The order of the levels of the Cornell potential for charmonium

In the continuum in three dimensions, H = −0.625∇² + V(r), in GeV and GeV⁻¹, for two quarks of mass 1.6, with V(r) = −0.4/r + 0.15r. A level's label starts with its number of radial nodes plus one. In what order do the lowest levels come, and how short a proof does each step have?

Bounds are rounded outwards (lower ones down, upper ones up), and each staircase's heights away from the curve that it bounds, sometimes with an extra margin. Gaps between levels come from the printed numbers.

At a fixed energy ε, w = √r times the radial function obeys w″ = Qw in the variable ln r, with Q = (ℓ + ½)² + 1.6r²(V − ε). By Sturm's theorem its zeros count the sector's levels below ε, and raising Q can only remove zeros. So a staircase above Q can prove that one level is below ε, and a staircase below Q that the next is above. The table lists consecutive levels from a validated integration, with the running number of states, not counting spin. It then gives the uncertified kinetic energy, the gap to the next level, between the middles of their intervals and relative to the lower one's kinetic energy, a separating ε, and the fewest steps found for the two staircases, with at most 60 each and round radii.

level | E between | states | ⟨T⟩ | gap | ε | steps
1s | 0.3297 and 0.3298 | 1 | 0.287 | 121% | 0.57 | 5 + 4
1p | 0.6779 and 0.6780 | 4 | 0.319 | 49% | 0.76 | 9 + 15
2s | 0.8341 and 0.8342 | 5 | 0.385 | 24% | 0.9 | 23 + 15
1d | 0.9264 and 0.9265 | 10 | 0.377 | 39% | 1 | 9 + 12
2p | 1.0738 and 1.0739 | 13 | 0.430 | 15% | 1.11 | 33 + 12
1f | 1.1385 and 1.1386 | 20 | 0.434 | 17% | 1.16 | 23 + 36
3s | 1.2111 and 1.2112 | 21 | 0.487 | 13% | – | none found
2d | 1.2751 and 1.2752 | 26 | 0.482 | 11% | 1.31 | 29 + 17
1g | 1.3296 and 1.3297 | 35 | 0.490 | – | – | –

Two of these pairs of staircases are written out below. On a step of height ±k², let a be k times its length in ln r. Then y = w′/w becomes k(y + k tanh a)/(k + y tanh a) for +k², and k(y − k tan a)/(k + y tan a) for −k². A finite first step starts w at y = k, and the last step adds a zero if it's entered with y < −k. A wall is an infinitely high step, which starts w at zero or ends the count. Each row gives the radius where a step ends, its height (proved in interval arithmetic), a, the new y and the zeros so far. The proof itself uses unrounded a and y.

For 1p < 0.76, Q = 2.25 − 0.64r − 1.216r² + 0.24r³, and a staircase above Q must give at least one zero:
r | height | a | y | zeros
1.2 | 2.26 | – | 1.503 | 0
1.8 | 0.15 | 0.1570 | 0.9745 | 0
2.3 | −1.44 | 0.2941 | 0.4903 | 0
2.85 | −2.73 | 0.3543 | −0.1088 | 0
4.3 | −3.89 | 0.8112 | −2.320 | 0
5.1 | −0.8 | 0.1526 | −4.090 | 0
6.1 | 7.58 | 0.4930 | −8.806 | 0
8.5 | 56.35 | 2.491 | 8.923 | 1
∞ | wall | – | – | 1

For 2s > 0.76, Q = 0.25 − 0.64r − 1.216r² + 0.24r³, and a staircase below Q must give at most one zero:
r | height | a | y | zeros
0.115 | 0.16 | – | 0.4000 | 0
0.255 | 0.01 | 0.07963 | 0.3096 | 0
0.38 | −0.16 | 0.1596 | 0.2180 | 0
0.52 | −0.38 | 0.1934 | 0.09102 | 0
0.64 | −0.6 | 0.1608 | −0.03400 | 0
0.79 | −0.9 | 0.1998 | −0.2277 | 0
0.98 | −1.32 | 0.2476 | −0.5455 | 0
1.2 | −1.86 | 0.2762 | −1.051 | 0
1.45 | −2.51 | 0.2998 | −1.939 | 0
1.85 | −3.58 | 0.4610 | −5.861 | 0
4.7 | −6.62 | 2.399 | −1.132 | 1
5.4 | −4.71 | 0.3013 | −2.156 | 1
6.1 | −0.88 | 0.1143 | −3.075 | 1
7.2 | 5.57 | 0.3913 | −4.267 | 1
∞ | 22.18 | – | k ≈ 4.710 | 1

For 1d < 1, Q = 6.25 − 0.64r − 1.6r² + 0.24r³, and a staircase above Q must give at least one zero:
r | height | a | y | zeros
1.85 | 6.26 | – | 2.502 | 0
2.6 | 1.11 | 0.3586 | 1.577 | 0
3.2 | −2.01 | 0.2944 | 0.8576 | 0
3.8 | −4.31 | 0.3568 | 0.07264 | 0
5.4 | −6.07 | 0.8658 | −2.728 | 0
6.2 | −2.02 | 0.1963 | −4.870 | 0
7.2 | 8.28 | 0.4303 | −11.81 | 0
9.5 | 61.55 | 2.175 | 8.918 | 1
∞ | wall | – | – | 1

For 2p > 1, Q = 2.25 − 0.64r − 1.6r² + 0.24r³, and a staircase below Q must give at most one zero:
r | height | a | y | zeros
0.77 | 0.9 | – | 0.9487 | 0
1.1 | −0.1 | 0.1128 | 0.6813 | 0
1.35 | −1 | 0.2048 | 0.4149 | 0
1.6 | −1.9 | 0.2342 | 0.08030 | 0
1.9 | −3.1 | 0.3026 | −0.4627 | 0
2.3 | −4.8 | 0.4186 | −1.586 | 0
2.8 | −6.9 | 0.5167 | −4.688 | 0
6 | −11.2 | 2.551 | −1.259 | 1
6.7 | −7.4 | 0.3002 | −2.452 | 1
7.5 | −1.7 | 0.1471 | −3.667 | 1
8.6 | 8.6 | 0.4013 | −4.871 | 1
∞ | 31 | – | k ≈ 5.568 | 1